Tangent bounds for a 3D quantum dot with 8 spin-polarized electrons at coupling 8

In the 3D continuum and in oscillator units, 8 spin-polarized electrons have H = Σ (pᵢ² + rᵢ²)/2 + Σ 8/rᵢⱼ, with 28 pairs. Bound the lowest energy E.

Final and intermediate bounds are rounded outwards (lower ones down, upper ones up), with their coefficients rounded in the safe direction. Gaps come from the printed bounds.

1. No repulsion. The shells hold 1, 3, 4, with eleven quanta in all, so E ≥ 11 + 12 = 23.

2. One tangent. 1/r is convex in r², so 1/r ≥ 3/(2d) − r²/(2d³) for any d > 0, which leaves a solvable oscillator. The sum of rᵢⱼ² is the particle number times the sum of squared distances from the centre of mass, so only the relative modes soften, to a frequency Ω. Here Ω² = 1 − 64/d³ and the constant is 336/d. Filling shells, the relative modes give at least (43/2)Ω. At and near the optimized d:
d = 4.2: Ω = √(1 − 64/4.2³) ≥ 0.3690 and E ≥ 3/2 + (43/2)·0.3690 + 336/4.2 ≥ 89.43
d = 5.2: Ω = √(1 − 64/5.2³) ≥ 0.7381 and E ≥ 3/2 + (43/2)·0.7381 + 336/5.2 ≥ 81.98

3. Onsager's smearing. Smear each electron over a ball of radius 0.5R, which can only lower the repulsion, and add an opposite ball of charge 8 and radius R at their centre of mass. The field's energy is positive, a ball's own is 0.6Q²/radius, and the big one's potential at a distance s is at least 8(3R² − s²)/(2R³). So Σ 1/rᵢⱼ ≥ C/R − Σ rᵢⱼ²/(2R³), with C = 1.5·8² − 0.3·8²·0.5² − 0.6·8² − 0.6·8/0.5 = 43.2, where step 2 had 42.
R = 4.17: Ω = √(1 − 64/4.17³) ≥ 0.3426 and E ≥ 3/2 + (43/2)·0.3426 + 345.6/4.17 ≥ 91.74

4. A determinant. Fill the unit oscillator's orbitals, labelled by Cartesian quanta: (0,0,0) (1,0,0) (0,1,0) (0,0,1) (2,0,0) (1,1,0) (1,0,1) (0,1,1) for all spins parallel. The pair distribution follows from the form factors ⟨a|e^(ik·r)|b⟩, quoted without e^(−x/2), where x = k²/2. Each mode contributes the Laguerre polynomial Lₙ(y) on the diagonal, and the squared modulus (m!/n!)y^(n−m)[Lₘ^(n−m)(y)]² between m < n quanta, with y half the square of that component of k.
Averaged over directions, the square of the diagonal form factors' sum is 64 − 176x/3 + 18.6x² − 247x³/105 + 139x⁴/1260.
Exchange removes the sum of all squared moduli, 8 + 47x²/15 − 13x³/35 + 139x⁴/1260.
Halving the rest, Σ⟨e^(ik·rᵢⱼ)⟩ = (28 − 88x/3 + 116x²/15 − 104x³/105)e^(−x). By Fourier transformation, xʲe^(−x) adds to ⟨rˢ⟩ the Gaussian's value times (−s/2)(1 − s/2)…(j − 1 − s/2).
In Σ⟨1/rᵢⱼ⟩ the powers of x count as 1, 1/2, 3/4, 15/8 times √(2/π), which gives (28 − 44/3 + 5.8 − 13/7)·√(2/π) ≤ 13.785.
No particle can lose a quantum, so the centre of mass is in its ground state, and the relative motion has the oscillator energy 11 + 21/2 = 43/2, half of it kinetic.

5. The upper bound. Stretching only the relative coordinates by t gives ⟨H⟩ ≤ 3/2 + 43/(4t²) + 43t²/4 + 110.28/t. At t = 1.8, E ≤ 100.92.

Result: 91.74 ≤ E ≤ 100.92. Relative to the trial energy's rise above step 1, 77.92, the gaps are 14.7% (one tangent) and 11.8% (Onsager). The trial state's pairs have an rms distance of 1.8·√(8·(43/2)/28) ≈ 4.46 and a mean 1/r of 0.274, where step 2's tangent at d = 4.2 credits them with 0.223.

The smearing and the same determinant at other couplings, with gaps relative to the upper bound's rise above 23:
Coupling 1.6: 40.155 ≤ 3/2 + (43/2)·√(1 − 12.8/2.9³) + 69.12/2.9 ≤ E ≤ 3/2 + (43/4)(1.23² + 1/1.23²) + 22.056/1.23 ≤ 42.801, a gap of 13.4%
Coupling 4.8: 68.17 ≤ 3/2 + (43/2)·√(1 − 38.4/3.64³) + 207.36/3.64 ≤ E ≤ 3/2 + (43/4)(1.55² + 1/1.55²) + 66.168/1.55 ≤ 74.50, a gap of 12.3%
Coupling 12: 117.69 ≤ 3/2 + (43/2)·√(1 − 96/4.7³) + 518.4/4.7 ≤ E ≤ 3/2 + (43/4)(2² + 1/2²) + 165.42/2 ≤ 129.90, a gap of 11.4%
Coupling 20: 162.79 ≤ 3/2 + (43/2)·√(1 − 160/5.5³) + 864/5.5 ≤ E ≤ 3/2 + (43/4)(2.4² + 1/2.4²) + 275.7/2.4 ≤ 180.17, a gap of 11.1%
Coupling 40: 255.3 ≤ 3/2 + (43/2)·√(1 − 320/6.9³) + 1728/6.9 ≤ E ≤ 3/2 + (43/4)(3² + 1/3²) + 551.4/3 ≤ 283.3, a gap of 10.8%

Second case. 8 spin-polarized electrons have H = Σ (pᵢ² + rᵢ²)/2 + Σ 1/rᵢⱼ, with 28 pairs.

1. No repulsion. As in the last case.

2. One tangent. Here Ω² = 1 − 8/d³ and the constant is 42/d. Filling shells, the relative modes give at least (43/2)Ω. At and near the optimized d:
d = 2.5: Ω = √(1 − 8/2.5³) ≥ 0.6985 and E ≥ 3/2 + (43/2)·0.6985 + 42/2.5 ≥ 33.317
d = 2.8: Ω = √(1 − 8/2.8³) ≥ 0.7972 and E ≥ 3/2 + (43/2)·0.7972 + 42/2.8 ≥ 33.639
d = 3.5: Ω = √(1 − 8/3.5³) ≥ 0.9018 and E ≥ 3/2 + (43/2)·0.9018 + 42/3.5 ≥ 32.888

3. Onsager's smearing. Smear each electron over a ball of radius 0.5R, which can only lower the repulsion, and add an opposite ball of charge 8 and radius R at their centre of mass. The field's energy is positive, a ball's own is 0.6Q²/radius, and the big one's potential at a distance s is at least 8(3R² − s²)/(2R³). So Σ 1/rᵢⱼ ≥ C/R − Σ rᵢⱼ²/(2R³), with C = 1.5·8² − 0.3·8²·0.5² − 0.6·8² − 0.6·8/0.5 = 43.2, where step 2 had 42.
R = 2.76: Ω = √(1 − 8/2.76³) ≥ 0.7870 and E ≥ 3/2 + (43/2)·0.7870 + 43.2/2.76 ≥ 34.072

4. A determinant. As in the last case.

5. The upper bound. Stretching only the relative coordinates by t gives ⟨H⟩ ≤ 3/2 + 43/(4t²) + 43t²/4 + 13.785/t. At t = 1.15, E ≤ 35.833.

Result: 34.072 ≤ E ≤ 35.833. Relative to the trial energy's rise above step 1, 12.833, the gaps are 17.1% (one tangent) and 13.7% (Onsager). The trial state's pairs have an rms distance of 1.15·√(8·(43/2)/28) ≈ 2.85 and a mean 1/r of 0.428, where step 2's tangent at d = 2.8 credits them with 0.351.

The smearing and the same determinant at other couplings, with gaps relative to the upper bound's rise above 23:
Coupling 0.2: 25.3254 ≤ 3/2 + (43/2)·√(1 − 1.6/2.5³) + 8.64/2.5 ≤ E ≤ 3/2 + (43/4)(1.03² + 1/1.03²) + 2.757/1.03 ≤ 25.7143, a gap of 14.3%
Coupling 0.6: 29.802 ≤ 3/2 + (43/2)·√(1 − 4.8/2.64³) + 25.92/2.64 ≤ E ≤ 3/2 + (43/4)(1.09² + 1/1.09²) + 8.271/1.09 ≤ 30.909, a gap of 14.0%
Coupling 1.5: 39.168 ≤ 3/2 + (43/2)·√(1 − 12/2.9³) + 64.8/2.9 ≤ E ≤ 3/2 + (43/4)(1.21² + 1/1.21²) + 20.6775/1.21 ≤ 41.671, a gap of 13.4%
Coupling 2.5: 48.687 ≤ 3/2 + (43/2)·√(1 − 20/3.15³) + 108/3.15 ≤ E ≤ 3/2 + (43/4)(1.33² + 1/1.33²) + 34.4625/1.33 ≤ 52.505, a gap of 12.9%
Coupling 5: 69.73 ≤ 3/2 + (43/2)·√(1 − 40/3.7³) + 216/3.7 ≤ E ≤ 3/2 + (43/4)(1.57² + 1/1.57²) + 68.925/1.57 ≤ 76.27, a gap of 12.3%